Thermal magnetization of the spin-½ transverse-field Ising antiferromagnet on the NbO net with two types of bond at T = 5

The infinite NbO net has sites A, B and C in each cell (x,y,z). With a bare letter meaning cell 0, the bonds of type 1 are the translates of A–B, A–B(−1,−1,0), A–C, A–C(−1,0,−1) and B–C(0,1,0); those of type 2 are the translates of B–C(0,0,−1). Each site has Pauli matrices X, Y, Z, and H is the sum of XᵢXⱼ over bonds of type 1, 2 XᵢXⱼ over bonds of type 2 and −(1/2) Zᵢ over sites. Bound ⟨Z₁⟩, where spin 1 is on B, in any equilibrium state at temperature T = 5 that has all of H's symmetries.

Bounds are rounded outwards (lower ones down, upper ones up), and the gaps between them come from the printed numbers.

In equilibrium no local operator a can lower the free energy, which gives the energy–entropy balance ⟨a†[H,a]⟩/T ≥ ⟨a†a⟩ ln(⟨a†a⟩/⟨aa†⟩). The right side is convex, and so at least its tangent (1 + t)⟨a†a⟩ − c⟨aa†⟩ whenever c ≥ eᵗ.

Number the nearby sites 2 = C(0,0,−1), 3 = A, 4 = A(1,1,0), 5 = C(0,1,0), 6 = A(0,0,−1), 7 = A(1,0,0), 8 = B(0,−1,−1). Then [H, X₁] = −iY₁ and [H, Z₁] = −2iY₁X₃ − 2iY₁X₄ − 2iY₁X₅ − 4iY₁X₂, and so on. Symmetry, with complex conjugation, reduces the averages needed below to m₁ = ⟨Z₁⟩, m₂ = ⟨X₁X₂⟩, m₃ = ⟨X₁X₃⟩ and m₄ = ⟨X₁X₅⟩. Each inequality is scaled to whole numbers.

For a lower bound:
a = X₁X₂ has ⟨a†a⟩ = 1, ⟨aa†⟩ = 1 and ⟨a†[H,a]⟩ = 2m₁, and with t = 0, c = 1 gives m₁ ≥ 0.
So m₁ ≥ 0.

For an upper bound:
a = X₂ − iY₂ has ⟨a†a⟩ = 2 + 2m₁, ⟨aa†⟩ = 2 − 2m₁ and ⟨a†[H,a]⟩ = 2 + 2m₁ − 4m₂ − 4m₃ − 2m₄, and with t = 1, c = 11/4 gives 19 − 91m₁ − 8m₂ − 8m₃ − 4m₄ ≥ 0.
As no m exceeds 1 in size, m₁ ≤ 3/7.

Imposing this for every a on k connected sites, at 12 equally spaced t up to ±1.1, with stationarity and positive density matrices on k + 1 sites, is a semidefinite program. Gaps are relative to the last interval's midpoint, 0.0970.
k | shapes of k sites | unknown averages | m₁ ≥ | m₁ ≤ | gap | time
1 | 2 | 11 | 0.029 | 0.238 | 215% | 0.1 s
2 | 3 | 65 | 0.051 | 0.175 | 128% | 0.3 s
3 | 6 | 551 | 0.066 | 0.128 | 64% | 10 s

At k = 3, the range is [−0.771, 0.771] without the balance inequalities, [0.066, 0.214] with only the negative t, [0.054, 0.128] with only the positive t, and [0.047, 0.137] with four t up to ±0.9. Leaving out stationarity gives [0.056, 0.137]. At other temperatures, with the t spaced to suit, it is [0.022, 0.028] at T = 20, [0.041, 0.058] at T = 10, [0.082, 0.262] at T = 5/2 and [0.073, 0.463] at T = 5/4.